Bounds from concavity in the Hubbard model on a chain with four-rings and five sites per cell at n = 4/5

Spin-½ electrons move on an infinite one-dimensional lattice with sites A, B, C, D and E in each cell. Each cell's bonds, with the far end's cell offset in brackets, are of four types:
  α: A–C, B–D
  β: A–D
  γ: B–C
  δ: B–E, E–C(1)
Coordination numbers are 2 for A, D and E, and 3 for B and C.

  H = −Σ_bonds t T_ij + Σ_sites U d_i,

with T_ij = Σ_σ (c†_iσ c_jσ + h.c.), n_i = n_i↑ + n_i↓ and d_i = n_i↑ n_i↓. Here t = 1 and U = 10. There are n = 4/5 electrons per site, or 4 per cell, and e is the ground-state energy per site. What do energy bounds at other values of U prove about w = ⟨∂H/∂U⟩ per site, in any ground state at U = 10?

Bounds on e and w are rounded outwards (lower ones down, upper ones up). Gaps come from the printed numbers.

Here w = 0.4⟨d_i on A and D⟩ + 0.4⟨d_i on B and C⟩ + 0.2⟨d_i on E⟩, averaged over equivalent terms. The ground state at U = 10 is a trial state at any other U, so e(U) ≤ e(10) + (U − 10)w. A lower bound at a larger U therefore limits w from below, and one at a smaller U from above.

Lower bounds come from Anderson's argument. In a symmetry-averaged state equivalent terms have equal means, so one cell of H − μ Σ n_i has the same mean as any cluster operator h with the same total coefficient for each type of term. That mean is at least the lowest level of h over all particle numbers, or the sum of these if several clusters share h. The equivalent sites are A ~ D and B ~ C. The coefficients are optimized on the sites A0 B0 C0 D0 (I) and B0 C0 D0 E0 (II), and then on B0 E0 A1 B1 C1 D1 E1 C2, there with T_ij and S_i·S_j allowed on further pairs (S_i the spin at i), in 8 s a point. Sites are named by position, so B1 is site B of cell 1. Upper bounds are from matrix-product states of bond dimension up to 56. The gap between the two is given relative to the energy that the upper bound gains over uncorrelated sites, filled at random so as to minimize just the on-site terms. These have energy 0.

At U = 10, with sites numbered from 1 as listed, the coefficients on four sites, at μ = 1.31, round to
  h on I = −1.24(T_13 + T_24)/2 − T_14 − 0.39 T_23 + 17.43(d_1 + d_4)/2 + 5.16(d_2 + d_3)/2 − 2.03(n_1 + n_4)/2 − 0.7(n_2 + n_3)/2.
  h on II = −0.76 T_13 − 0.61 T_12 − 2 T_14 + 2.57 d_3 + 13.85 d_1 + 0.99 d_2 + 10 d_4 − 0.59 n_3 − 1.56 n_1 − 0.36 n_2 − 1.31 n_4.
With 0, 1, 2, … electrons the lowest levels are about 0.00, −2.27, −3.56, −3.618, −3.617, −1.43, 1.14, 8.37, 17.13 on I; 0.00, −3.61, −4.98, −5.349, −5.352, −4.61, −2.55, 6.52, 19.77 on II. The proved minima give e ≥ [−3.6184 − 5.3522 + 1.31 × 4]/5 ≥ −0.7462. A separate certificate, not shown, has less rounded coefficients, and its own minima over all particle numbers give −0.7453.

At U = 20, the coefficients on four sites, at μ = 1.7, round to
  h on I = −1.48(T_13 + T_24)/2 − T_14 − 0.53 T_23 + 36.5(d_1 + d_4)/2 + 14.26(d_2 + d_3)/2 − 2.83(n_1 + n_4)/2 − 1.24(n_2 + n_3)/2.
  h on II = −0.52 T_13 − 0.47 T_12 − 2 T_14 + 3.5 d_3 + 24.13 d_1 + 1.61 d_2 + 20 d_4 − 0.57 n_3 − 1.78 n_1 − 0.38 n_2 − 1.7 n_4.
The levels are about 0.00, −2.76, −4.41, −4.629, −4.630, 1.61, 8.62, 24.73, 42.62 on I; 0.00, −3.82, −4.85, −5.252, −5.252, −3.96, −1.00, 17.19, 40.38 on II. The proved minima give e ≥ [−4.6301 − 5.2520 + 1.7 × 4]/5 ≥ −0.6165. A separate certificate with less rounded coefficients gives −0.6162.

The table's other lower bounds, including all those on 8 sites, come from separate certificates that are not shown. Unless stated otherwise, what follows uses the better lower bound in each row.
U | lower bound, 4 sites | lower bound, 8 sites | upper bound | gap
0 | −1.4128 | −1.2804 | – | –
2.5 | −1.1078 | −0.9640 | – | –
5 | −0.9265 | −0.7872 | −0.7733 | 1.8%
7.5 | −0.8163 | −0.6904 | – | –
10 | −0.7453 | −0.6328 | −0.6168 | 2.6%
15 | −0.6621 | −0.5693 | – | –
20 | −0.6162 | −0.5359 | −0.5184 | 3.4%
30 | −0.5693 | −0.5033 | – | –
40 | −0.5508 | −0.4878 | – | –

The chords from U = 10 are:
  to 0: w ≤ (−0.6168 + 1.2804)/10 ≤ 0.067
  to 2.5: w ≤ (−0.6168 + 0.9640)/7.5 ≤ 0.047
  to 5: w ≤ (−0.6168 + 0.7872)/5 ≤ 0.035
  to 7.5: w ≤ (−0.6168 + 0.6904)/2.5 ≤ 0.030
  to 15: w ≥ (−0.5693 + 0.6168)/5 ≥ 0.009
  to 20: w ≥ (−0.5359 + 0.6168)/10 ≥ 0.008
  to 30: w ≥ (−0.5033 + 0.6168)/20 ≥ 0.005
  to 40: w ≥ (−0.4878 + 0.6168)/30 ≥ 0.004
So 0.009 ≤ w ≤ 0.030, from U = 15 and 7.5. The trial state has 0.018 (uncertified). With four sites the range is 0.002 to 0.062.

At U = 5 the best chords go to 7.5 and 2.5: w ≥ (−0.6904 + 0.7733)/2.5 ≥ 0.033 and w ≤ (−0.7733 + 0.9640)/2.5 ≤ 0.077, against 0.051 in the trial state.
At U = 20 the best chords go to 40 and 15: w ≥ (−0.4878 + 0.5184)/20 ≥ 0.001 and w ≤ (−0.5184 + 0.5693)/5 ≤ 0.011, against 0.005 in the trial state.
Thus w falls by at least 0.022 from U = 5 to 20. Concavity also fills in the table: e(12.5) is at least the average of −0.6328 and −0.5693, so at least −0.6011, and at most −0.6168 + 2.5 × (0.030) ≤ −0.5418.